Three lower bounds compared for a sextic potential in five dimensions

(a) A particle in five dimensions has H = −∇² + V with V = r⁶ + r⁴/2 − r²/2 (ħ²/2m = 1). E₀ is its lowest energy. Bound E₀ by a solvable potential, by a factorization and by Temple's inequality.
(b) As in (a), with V = r⁶ + r⁴/2 − r².

Bounds are rounded outwards (lower ones down, upper ones up), and energy variances are rounded up. Gaps, percentages and ratios of misses come from the rounded numbers as printed.

(a) The ground state has no node, so work among radial states. Here ∇²ψ = ψ″ + 4ψ′/r, with weight r⁴.

The harmonic potential V₀ = 4r² has levels eₙ = 2(4n + 5). Since
  V − V₀ + 121/40 = r⁶ + r⁴/2 − 9r²/2 + 121/40 = r²(r² − 1)² + (5/2)(r² − 11/10)² ≥ 0
min–max gives E₀ ≥ 10 − 121/40 = 279/40.

For real W(r), integrating ‖ψ′ + Wψ‖² by parts gives H = A†A + U, with A = d/dr + W and U = V + div W − W², where div W = W′ + 4W/r (it is enough to treat ψ that vanish near r = 0). As A†A ≥ 0, E₀ ≥ inf U, and a number lies under U if the difference can be written with no negative term. With W = br³ + ar, U = (1 − b²)r⁶ + (1/2 − 2ab)r⁴ + (−a² + 7b − 1/2)r² + 5a, and inf U is largest near a = 1.68 and b = 0.635. For W = 5r³/8 + 27r/16,
  div W = 35r²/8 + 135/16 and W² = 25r⁶/64 + 135r⁴/64 + 729r²/256
  U = 39r⁶/64 − 103r⁴/64 + 263r²/256 + 135/16
  U − 67/8 = 39r⁶/64 − 103r⁴/64 + 263r²/256 + 1/16 = (39/64)r²(r² − 4/3)² + (1/64)(r² − 2)² + 5r²/768 ≥ 0
so E₀ ≥ 67/8 > 8.37.

Let E₁ be the next level in this sector. The harmonic potential V₀ = 9r² has levels eₙ = 3(4n + 5). Since
  V − V₀ + 79/8 = r⁶ + r⁴/2 − 19r²/2 + 79/8 = r²(r² − 3/2)² + (7/2)(r² − 47/28)² + 3/224 ≥ 0
min–max gives E₁ ≥ 27 − 79/8 = 137/8. If E₁ ≥ ρ, then (H − E₀)(H − ρ) ≥ 0, so a state of mean energy η < ρ and variance σ² gives Temple's bounds η − σ²/(ρ − η) ≤ E₀ ≤ η.

For ψ = φ = e^(−3r²/2), (H − 15)ψ = (r⁶ + r⁴/2 − 19r²/2)φ. Averaging over the normalized φ², ⟨rⁿ⁺²⟩/⟨rⁿ⟩ = (n + 5)/6, so ⟨r²⟩ = 5/6, ⟨r⁴⟩ = 35/36, ⟨r⁶⟩ = 35/24, ⟨r⁸⟩ = 385/144, ⟨r¹⁰⟩ = 5005/864 and ⟨r¹²⟩ = 25025/1728. Then
  (ψ, (H − 15)ψ) = ⟨r⁶ + r⁴/2 − 19r²/2⟩ = 35/24 + 35/72 − 95/12 = −215/36
  ‖(H − 15)ψ‖² = ⟨r¹² + r¹⁰ − 75r⁸/4 − 19r⁶/2 + 361r⁴/4⟩ = 25025/1728 + 5005/864 − 9625/192 − 665/48 + 12635/144 = 38045/864
so η = 15 − 215/36 = 325/36 and σ² = 38045/864 − (215/36)² < 8.37. Thus E₀ ≥ 325/36 − 8.37/(137/8 − 325/36) > 7.99.

So 8.37 ≤ E₀ ≤ 9.03, a gap of 7.6% of the zero-point energy (8.69). Numerically (uncertified) E₀ ≈ 8.613. On the same scale the lower bounds 6.97, 8.37 and 7.99 miss it by 19%, 2.8% and 7.2%, and the upper by 4.8%. Here the factorization comes 0.623/0.243 ≈ 2.6 times closer than Temple's inequality.

(b) The harmonic potential V₀ = 4r² has levels eₙ = 2(4n + 5). Since
  V − V₀ + 18/5 = r⁶ + r⁴/2 − 5r² + 18/5 = r²(r² − 1)² + (5/2)(r² − 6/5)² ≥ 0
min–max gives E₀ ≥ 10 − 18/5 = 32/5.

With W = br³ + ar, U = (1 − b²)r⁶ + (1/2 − 2ab)r⁴ + (−a² + 7b − 1)r² + 5a, and inf U is largest near a = 1.58 and b = 0.658. For W = 2r³/3 + 19r/12,
  div W = 14r²/3 + 95/12 and W² = 4r⁶/9 + 19r⁴/9 + 361r²/144
  U = 5r⁶/9 − 29r⁴/18 + 167r²/144 + 95/12
  U − 63/8 = 5r⁶/9 − 29r⁴/18 + 167r²/144 + 1/24 = (5/9)r²(r² − 3/2)² + (1/18)(r² − 13/16)² + 23/4608 ≥ 0
so E₀ ≥ 63/8 > 7.87.

The harmonic potential V₀ = 9r² has levels eₙ = 3(4n + 5). Since
  V − V₀ + 32/3 = r⁶ + r⁴/2 − 10r² + 32/3 = (r² − 5/3)²(r² + 23/6) + 1/54 ≥ 0
min–max gives E₁ ≥ 27 − 32/3 = 49/3.

For ψ = φ = e^(−3r²/2), (H − 15)ψ = (r⁶ + r⁴/2 − 10r²)φ. Averaging over the normalized φ², ⟨rⁿ⁺²⟩/⟨rⁿ⟩ = (n + 5)/6, so ⟨r²⟩ = 5/6, ⟨r⁴⟩ = 35/36, ⟨r⁶⟩ = 35/24, ⟨r⁸⟩ = 385/144, ⟨r¹⁰⟩ = 5005/864 and ⟨r¹²⟩ = 25025/1728. Then
  (ψ, (H − 15)ψ) = ⟨r⁶ + r⁴/2 − 10r²⟩ = 35/24 + 35/72 − 25/3 = −115/18
  ‖(H − 15)ψ‖² = ⟨r¹² + r¹⁰ − 79r⁸/4 − 10r⁶ + 100r⁴⟩ = 25025/1728 + 5005/864 − 30415/576 − 175/12 + 875/9 = 43295/864
so η = 15 − 115/18 = 155/18 and σ² = 43295/864 − (115/18)² < 9.3. Thus E₀ ≥ 155/18 − 9.3/(49/3 − 155/18) = 92659/12510 > 7.40.

So 7.87 ≤ E₀ ≤ 8.62, a gap of 8.9% of the zero-point energy (8.38). Numerically (uncertified) E₀ ≈ 8.117. On the same scale the lower bounds 6.40, 7.87 and 7.40 miss it by 20%, 2.9% and 8.6%, and the upper by 6.0%. Here the factorization comes 0.717/0.247 ≈ 2.9 times closer than Temple's inequality.